Gap of a deformed AKLT model on a decorated honeycomb lattice

Put a spin 3/2 on each vertex of degree 3 of the honeycomb lattice (the hubs), and 4 spins 1 along each edge. Ω is the valence-bond state with one spin-½ singlet on each bond, and with its amplitudes multiplied by √6/2 for each spin 1 in the state Sᶻ = 0. H sums, over neighbouring pairs, the projector on their states that never occur in Ω, which is its unique ground state. Bound the gap Δ on all large tori.

All bounds and ranges are rounded outwards (lower limits down, upper ones up). The percentage width comes from the printed bounds.

A star is a hub with ℓ sites on each leg. Its zero-energy states are labelled by a free spin ½ at the end of each leg. Their Gram matrix is the hub's symmetrizer, with each site multiplying its leg's σᶻ by −1/7 and σˣ, σʸ by −3/7. Normalized to mean 1, it has the eigenvalues
ℓ = 1: 128/147 (×4), 50/49 (×2), 26/21 (×2)
ℓ = 2: 7040/7203 (×4), 2402/2401 (×2), 7526/7203 (×2)

Neighbouring stars share 2ℓ − 4 sites. Let δ be the cosine of the least nonzero angle between their zero-energy spaces, which such Gram matrices determine. The projectors P on the stars' excited states obey {P,P′} ≥ −δ(P + P′), and other pairs commute. So ΣP has a gap of at least 1 − 3δ:
ℓ | shared sites b | (3/7)ᵇ, for comparison | δ ≤ | 1 − 3δ ≥ | seconds, including any work on the star's gap below
3 | 2 | 0.184 | 0.184 | 0.448 | 0.1
4 | 4 | 0.0337 | 0.0338 | 0.898 | 0.1

The star with ℓ = 1 can be diagonalized. Its lowest sectors:
Sᶻ | states | zero modes | next level ≥
1/2 | 22 | 3 | 0.2043
3/2 | 17 | 1 | 0.263
5/2 | 10 | 0 | 0.3982
7/2 | 4 | 0 | 1.3846
Longer legs are glued on one at a time, each sharing one site with the star. Parts with gaps e and e′, whose zero-energy spaces meet at cosine d, have a joint gap of at least [e + e′ − √((e − e′)² + 4ee′d²)]/2. A star's terms add up to at least eP, and no bond lies in more than two stars, so H ≥ (e/2)ΣP.
For ℓ = 3, a leg has e′ ≥ 0.4999. The steps have d ≤ 0.484, 0.463, 0.438 and leave e ≥ 0.138, 0.1, 0.0773. So Δ ≥ 0.0773 × 0.448/2 ≥ 0.0173.
For ℓ = 4, a leg has e′ ≥ 0.391. The steps have d ≤ 0.474, 0.447, 0.43 and leave e ≥ 0.134, 0.0982, 0.0756. So Δ ≥ 0.0756 × 0.898/2 ≥ 0.0339.

Upper bound. Act on Ω with Σ(−1)ⁱuᵢOᵢ over the spins 1 of one edge, which by symmetry gives a state orthogonal to it. On that edge and its two hubs, Ω is an unknown mixture within 9 zero-energy states, so the trial energy lies between the extreme eigenvalues of a problem of that size:
O | u | trial energy
Sᶻ | 1, 1, 1, 1 | 0.597 to 0.667
Sᶻ | 5, 3, 3, 5 | 0.574 to 0.671
S⁺ | 1, 1, 1, 1 | 0.31 to 0.384
S⁺ | 5, 4, 4, 5 | 0.309 to 0.385

So the model is gapped, with 0.0339 ≤ Δ ≤ 0.384, a width of 91% of the upper bound.